A waveguide of width 2 with two bulges

x | 0 | 4 | 6 | 7 | 8 | 10 | 16 | 19 | 20
ceiling | 2 | 2 | −1 | 0 | −1 | −3 | −6 | −5 | −5
floor | 0 | −1 | −3 | −4 | −5 | −5 | −7 | −6 | −7

Two hard walls run straight between these heights, and level beyond them. Bound the eigenvalues λₙ of −∇² below the continuum.

Bounds are rounded outwards (lower ones down, upper ones up), and all levels with the potential V are rounded down. Gaps and percentages come from the printed numbers.

The continuum's edge is π²/4 = 2.467401. A cross-section of width w costs at least V = π²/w², so the lowest level of −f″ + Vf is a lower bound. Trial states f(x) times the local transverse ground state instead see W = V + (π²(a² + ab + b²)/3 + (a − b)²/4)/w², where a and b are the floor's and ceiling's slopes. So every level of −f″ + Wf is an upper bound (Born–Huang).

x | w | a, b | Ww²
0 to 4 | 2 to 3 | −1/4, 0 | 49π²/48 + 1/64 = 10.09
4 to 6 | 3 to 2 | −1, −3/2 | 31π²/12 + 1/16 = 25.56
6 to 7 | 2 to 4 | −1, 1 | 4π²/3 + 1 = 14.16
7 to 8 | 4 | −1, −1 | 2π² = 19.74
8 to 10 | 4 to 2 | 0, −1 | 4π²/3 + 1/4 = 13.41
10 to 16 | 2 to 1 | −1/3, −1/2 | 127π²/108 + 1/144 = 11.61
16 to 19 | 1 | 1/3, 1/3 | 10π²/9 = 10.97
19 to 20 | 1 to 2 | −1, 0 | 4π²/3 + 1/4 = 13.41

At the energy edge − κ², the solution that decays on the left starts with f′/f = κ. By Sturm, a level lies lower exactly if f has a node or ends with f′/f < −κ. In unit steps, integrate with each step's least V at κ = 1.3, and with its largest W at κ = 0.62. The integration carries unrounded values.

to x | w there | least V | f′/f | largest W | f′/f
1 | 9/4 | 1.950 | 1.106 | 2.523 | 0.651
2 | 5/2 | 1.579 | 0.927 | 1.993 | 0.334
3 | 11/4 | 1.305 | 0.769 | 1.615 | −0.160
4 | 3 | 1.097 | 0.624 | 1.334 | −1.503
5 | 5/2 | 1.097 | 0.583 | 4.089 | −4.3
6 | 2 | 1.579 | 0.834 | 6.390 | node
7 | 4 | 0.617 | 0.353 | 3.540 | –
8 | 4 | 0.617 | 0.134 | 1.234 | –
9 | 3 | 0.617 | −0.032 | 1.490 | –
10 | 2 | 1.097 | 0.265 | 3.352 | –
11 | 11/6 | 2.467 | 1.178 | 3.455 | –
12 | 5/3 | 2.936 | 1.452 | 4.181 | –
13 | 3/2 | 3.553 | 1.658 | 5.161 | –
14 | 4/3 | 4.386 | 1.894 | 6.532 | –
15 | 7/6 | 5.552 | 2.181 | 8.532 | –
16 | 1 | 7.251 | 2.542 | 11.613 | –
17 | 1 | 9.870 | 3.014 | 10.966 | –
18 | 1 | 9.870 | 3.015 | 10.966 | –
19 | 1 | 9.870 | 3.015 | 10.966 | –
20 | 2 | 2.467 | 1.379 | 13.409 | –

The first ends above −1.3 with no node, so no level is below 0.7774. The second has a node, so λ₁ ≤ 2.084. These and finer steps give these levels, where with V only the first is a bound:

step | levels with V | with W
1 | 0.9467, 1.434, 1.861, 2.291 | 2.078, 2.183
1/4 | 1.090, 1.549, 2.102, 2.4269 | 1.759, 1.927
1/32 | 1.143, 1.587, 2.184, 2.46567 | 1.680, 1.888

Cutting off a lead 1.5 widths down with a Robin wall of coefficient κ leaves a tail that costs at least its threshold minus κ². So λₙ is at least the smaller of that and the cut region's n-th level, which finite elements bound by Lehmann–Goerisch. The same functions, with tails that decay at the rate κ, give upper bounds. Binding is the edge minus the upper bound.

n | κ | lower | upper | binding/edge | gap/binding
1 | 0.95 | 1.56466 | 1.56468 | 36.6% | 0.0022%
2 | 0.784 | 1.85258 | 1.85259 | 24.9% | 0.0016%

Neumann cuts at x = 0 and 20 leave level 3 at or above 2.485, so exactly two levels lie below the edge. Of the binding energies of the first two, in steps of 1/32, V gives 147% and 143%, and W gives 87% and 94%. The stepped V also has two spurious levels.